Choosing moments to bound the energy of a seven-site cluster with 11 bonds in the attractive Hubbard model

The seven sites have one orbital each, and the 11 bonds are 1–2–3–4–5–6, 1–4, 1–6, 2–4, 2–5, 3–6 and 3–7. The Hamiltonian is H = −t Σ hᵢⱼ + U Σ nᵢ↑nᵢ↓, where hᵢⱼ = Σσ (c†ᵢσ cⱼσ + h.c.) hops along a bond. Here t = 1 and U = −4, so energies are in units of t.

E₀ is the lowest energy of this finite lattice model with four electrons. Which of 11 families of constraints raise a lower bound on it most cheaply?

Bounds are rounded outwards (lower ones down, upper ones up), and in the table of candidates, shares between 1.5% and 2% are rounded down. Unless stated otherwise, gaps and percentages come from the printed numbers.

The one-electron levels are −3.437, −0.822, −0.321, 0, 0.791, 1 and 2.789, so four free electrons close a shell below a gap of 0.501, at a total of −8.52. With the interaction, the best determinant found gives E₀ ≤ −11.983, and a Lanczos vector of spin 0 over 441 determinants gives E₀ ≤ −12.631. Their difference, 0.648, serves as the correlation energy.

A ground state makes the matrix ⟨A†B⟩ positive semidefinite for A, B in any list of operators, and has ⟨A†(Σnᵢ − 4)⟩ = 0, so the least ⟨H⟩ under these conditions is a lower bound. The first list has 1, cᵢσ, nᵢ, nᵢ↑nᵢ↓, cᵢ↑cᵢ↓, the spins Sᵢ and their adjoints. Averaging over spin rotations and the four permutations of the sites that preserve H leaves 92 unknown moments, and the bound is −16.519, which up to rounding is the free value plus U for two pairs. No state has the optimal moments found. They make site 3 empty, single and double with probabilities p₀ = 0.508, p₁ = 0.000 and p₂ = 0.492, for which Cauchy–Schwarz limits √(⟨h₂₃⟩² + ⟨h₃₄⟩² + ⟨h₃₆⟩² + ⟨h₃₇⟩²) to √(8p₁)(√p₀ + √p₂) = 0.00, yet they have √(0.466² + 0.466² + 0.600² + 1.790²) = 2.00.

At site 1 the equations of motion are
  [c₁↑, H] = −c₂↑ − c₄↑ − c₆↑ − 4n₁↓c₁↑,
  [n₁↓c₁↑, H] = −4n₁↓c₁↑ − (n₁↓c₂↑ − S⁻₁c₂↓ + c†₂↓c₁↑c₁↓) − (n₁↓c₄↑ − S⁻₁c₄↓ + c†₄↓c₁↑c₁↓) − (n₁↓c₆↑ − S⁻₁c₆↓ + c†₆↓c₁↑c₁↓).
They suggest some of these 11 candidates, each taken together with adjoints, spin-rotated images and i ↔ j:
- Hubbard operators: nᵢ↓cᵢ↑ on the 7 sites
- bond hops: c†ᵢσ cⱼσ′ on the 11 bonds
- spin-dressed electrons: Sᶻᵢcⱼ↑ + S⁻ᵢcⱼ↓ on the 11 bonds
- charge-dressed electrons: nᵢcⱼ↑ on the 11 bonds
- pair-dressed holes: c†ⱼ↓cᵢ↑cᵢ↓ on the 11 bonds
- exchange operators: Sᵢ·Sⱼ on the 11 bonds
- distant charge dressings: nᵢcₖ↑ on the 8 pairs i, k two bonds apart
- distant pair dressings: c†ₖ↓cᵢ↑cᵢ↓ on the 8 pairs i, k two bonds apart
- two-site density matrices: ρ ⪰ 0 on the 11 bonds
- three-site density matrices: ρ ⪰ 0 on the 21 connected triples
- stationarity conditions: ⟨[H, A†B]⟩ = 0, true of any eigenstate, for A and B of the form cᵢ↑ or nᵢ↓cᵢ↑

Each round tries every candidate left. The table gives the share of the remaining gap that it closes, and in brackets the moments that it adds. Of those that close at least 2% and a third of the round's largest share, the best per added moment is kept. A row ends when its family is kept. We stop after six rounds. Figures for sets whose bounds aren't printed use unrounded values.

candidate | round 1 | round 2 | round 3 | round 4 | round 5 | round 6
Hubbard operators | 85% (34) | 72% (17)
bond hops | 68% (137) | 46% (126) | 0.2% (126) | 2% (105) | 6% (105) | 1.9% (75)
spin-dressed electrons | 55% (128) | 17% (111) | 20% (147) | 19% (237) | 30% (297) | 34% (300)
charge-dressed electrons | 0% (124) | 7% (107) | 35% (143) | 33% (158) | 54% (233)
pair-dressed holes | 0% (114) | 18% (103) | 17% (145) | 21% (235) | 25% (285) | 59% (205)
exchange operators | 0% (64) | 1% (64) | 0% (64) | 0% (64) | 0% (64) | 0% (64)
distant charge dressings | 0% (88) | 1% (88) | 33% (99)
distant pair dressings | 0% (82) | 7% (82) | 25% (107) | 46% (140)
two-site density matrices | 52% (17)
three-site density matrices | 75% (607) | 47% (590) | 44% (576) | 37% (548) | 28% (520) | 36% (416)
stationarity conditions | 0% (42) | 1.6% (37) | 1.9% (31) | 2% (31) | 3% (31) | 1% (31)

round | added | moments | largest block | seconds for the kept set | E₀ ≥ | gap/correlation energy
1 | two-site density matrices | 109 | 10 | 0.09 | −14.484 | 286%
2 | Hubbard operators | 126 | 10 | 0.06 | −13.154 | 81%
3 | distant charge dressings | 225 | 19 | 0.09 | −12.983 | 54%
4 | distant pair dressings | 365 | 28 | 0.1 | −12.822 | 29%
5 | charge-dressed electrons | 598 | 36 | 0.3 | −12.718 | 13%
6 | pair-dressed holes | 803 | 47 | 0.6 | −12.667 | 5.6%

The pair-dressed holes work together with the two-site density matrices: they raise the bound by under 0.001 in round 1, but by 0.333 in round 2. Once the two-site density matrices are in, the gain from spin-dressed electrons falls from 2.121 to 0.308. Leaving one family out of the final set multiplies its gap by 1.00 (two-site density matrices), 13 (Hubbard operators), 1.82 (distant charge dressings), 1.86 (distant pair dressings), 4.1 (charge-dressed electrons) and 2.4 (pair-dressed holes).

Here are some uncertified moments of the optima found, beside the symmetry-averaged trial state's.

moment | round 1 | round 2 | round 6 | trial state
⟨n₁⟩ | 0.446 | 0.531 | 0.421 | 0.413
⟨n₂⟩ | 0.484 | 0.534 | 0.523 | 0.517
⟨n₃⟩ | 0.899 | 0.808 | 0.872 | 0.882
⟨n₆⟩ | 0.416 | 0.549 | 0.326 | 0.251
⟨n₇⟩ | 0.827 | 0.513 | 0.914 | 1.008
⟨n₁↑n₁↓⟩ | 0.189 | 0.198 | 0.124 | 0.117
⟨n₂↑n₂↓⟩ | 0.185 | 0.153 | 0.138 | 0.132
⟨n₃↑n₃↓⟩ | 0.386 | 0.311 | 0.323 | 0.326
⟨n₆↑n₆↓⟩ | 0.178 | 0.216 | 0.104 | 0.069
⟨n₇↑n₇↓⟩ | 0.350 | 0.212 | 0.391 | 0.434
⟨h₁₂⟩ | 0.590 | 0.673 | 0.705 | 0.722
⟨h₁₆⟩ | 0.592 | 0.529 | 0.419 | 0.399
⟨h₂₃⟩ | 0.830 | 0.625 | 0.540 | 0.525
⟨h₂₄⟩ | 0.699 | 0.928 | 0.929 | 0.926
⟨h₃₆⟩ | 0.711 | 0.614 | 0.498 | 0.470

The mean occupations per one-electron orbital, each rounded on its own, are:

level | round 1 | round 2 | round 6 | trial state
−3.437 | 1.955 | 1.933 | 1.867 | 1.867
−0.822 | 1.590 | 0.999 | 1.418 | 1.504
−0.321 | 0.246 | 0.484 | 0.238 | 0.151
0.000 | 0.000 | 0.329 | 0.146 | 0.130
0.791 | 0.036 | 0.173 | 0.228 | 0.249
1.000 | 0.134 | 0.070 | 0.059 | 0.054
2.789 | 0.040 | 0.012 | 0.043 | 0.044

With the multipliers checked in interval arithmetic, the families kept give −12.667 ≤ E₀ ≤ −12.631. For other values of U, here is the bracket with the first list and Hubbard operators, and the share of it that one more family closes.

U | −8 | −2 | 1 | 2 | 4 | 8 | 16
E₀ ≤ | −18.817 | −10.264 | −7.892 | −7.419 | −6.925 | −6.415 | −5.973
E₀ ≥ | −19.509 | −10.516 | −8.039 | −7.861 | −7.651 | −7.360 | −7.054
bond hops | 0% | 3% | 25% | 20% | 23% | 24% | 28%
spin-dressed electrons | 14% | 46% | 79% | 73% | 72% | 68% | 64%
charge-dressed electrons | 39% | 50% | 58% | 46% | 47% | 46% | 45%
pair-dressed holes | 16% | 21% | 33% | 19% | 20% | 19% | 17%
exchange operators | 0% | 0% | 0% | 0% | 0% | 0% | 0%
distant charge dressings | 22% | 43% | 38% | 27% | 24% | 21% | 16%
distant pair dressings | 18% | 30% | 32% | 26% | 24% | 19% | 12%
two-site density matrices | 9% | 17% | 51% | 41% | 36% | 35% | 35%
three-site density matrices | 56% | 51% | 74% | 67% | 64% | 64% | 61%
stationarity conditions | 3% | 1% | 5% | 5% | 10% | 13% | 14%